A Delsarte–Yudin test of the axes through a cyclic code of length 20 and dimension 6 over GF(3) as a ground state of 1/(r² + 1) on ℝP³⁹

N = 729 undirected axes in ℝ⁴⁰ act as classical particles. Two at an angle θ have the distance r = sin θ. The energy E sums 1/(r² + 1) over all 265356 pairs, and E₀ is its minimum. The candidate is the axes through the sequences of length 20 over GF(3) that obey the linear recurrence with characteristic polynomial z⁶ + z⁵ + 2z⁴ + z³ + z² + z + 2, with each symbol replaced by a vertex of an equilateral triangle centred at 0 and the whole vector normalized.

Bounds are rounded outwards (lower ones down, upper ones up). Unlike other decimals, differences from a bound (also as percentages) use its printed value, and shares of the slack are rounded so that they add up.

Words that differ in w places have the inner product 1 − (3/40)w. The code is linear, and listing it gives each word's partners as 84 at w = 10, 80 at w = 11, 60 at w = 12, 120 at w = 13, 240 at w = 14, 120 at w = 16, 20 at w = 18, 4 at w = 20. For axes these inner products are squared.

With t = cos²θ, a pair has f(t) = 1/(2 − t). The zonal polynomials of ℝP³⁹ are P₁ = (40t − 1)/39, P₂ = (616t² − 84t + 1)/533, P₃ = (32384t³ − 10120t² + 660t − 5)/22919, … Decimals are calculated from unrounded values, and then rounded.
t | partners n | f | P₁ | P₂ | P₃
1/1600 | 120 | 1600/3199 | −1/40 | 569/320000 | −0.00020033
1/400 | 240 | 400/799 | −3/130 | 0.0014894 | −0.00014890
1/100 | 60 | 100/199 | −1/65 | 277/666250 | 2.7069×10⁻⁵
49/1600 | 80 | 1600/3151 | 3/520 | −0.0018663 | 0.00029021
1/25 | 120 | 25/49 | 1/65 | −859/333125 | 0.00031767
1/16 | 84 | 16/31 | 1/26 | −59/17056 | 37/183352
49/400 | 20 | 400/751 | 1/10 | −71/820000 | −0.00071918
1/4 | 4 | 4/7 | 3/13 | 37/1066 | 67/45838
So E/N = ½ Σ n f = 184.22961. The candidate's structure factors S_k = 1 + Σ n P_k are S₁ = 0, S₂ = 0.98357, S₃ = 1.0116, so it's a 1-design. Any configuration's S_k are sums of squares, and for h = Σ c_k P_k,
2E/N = 729c₀ − h(1) + Σ n (f − h) + Σ_(k≥1) c_k S_k.
A bound needs h ≤ f and c₁, c₂, … ≥ 0.

With S₁ = 0 the 728 partners have the mean t = 53/2240, so Jensen's inequality suggests a tangent nearby. At t = 1/42, f = 42/83 and f′ = 1764/6889, so the tangent is h = 34881/68890 + (17199/68890) P₁. The slack f − h = (1764/6889)(t − 1/42)²/(2 − t) is nonnegative on [0, 1). Hence E₀/N ≥ (729c₀ − h(1))/2 = (729 × 34881/68890 − 5208/6889)/2, and
184.1789 ≤ E₀/N ≤ 184.2297.

These bounds differ by 0.0508, which is 38% of the 0.132 saved over random positions. Of the slack, 8.1% comes from t = 1/1600, 13.8% from t = 1/400, 1.4% from t = 1/100, 0.5% from t = 49/1600, 4.1% from t = 1/25, 16.4% from t = 1/16, 26.2% from t = 49/400 and 29.5% from t = 1/4.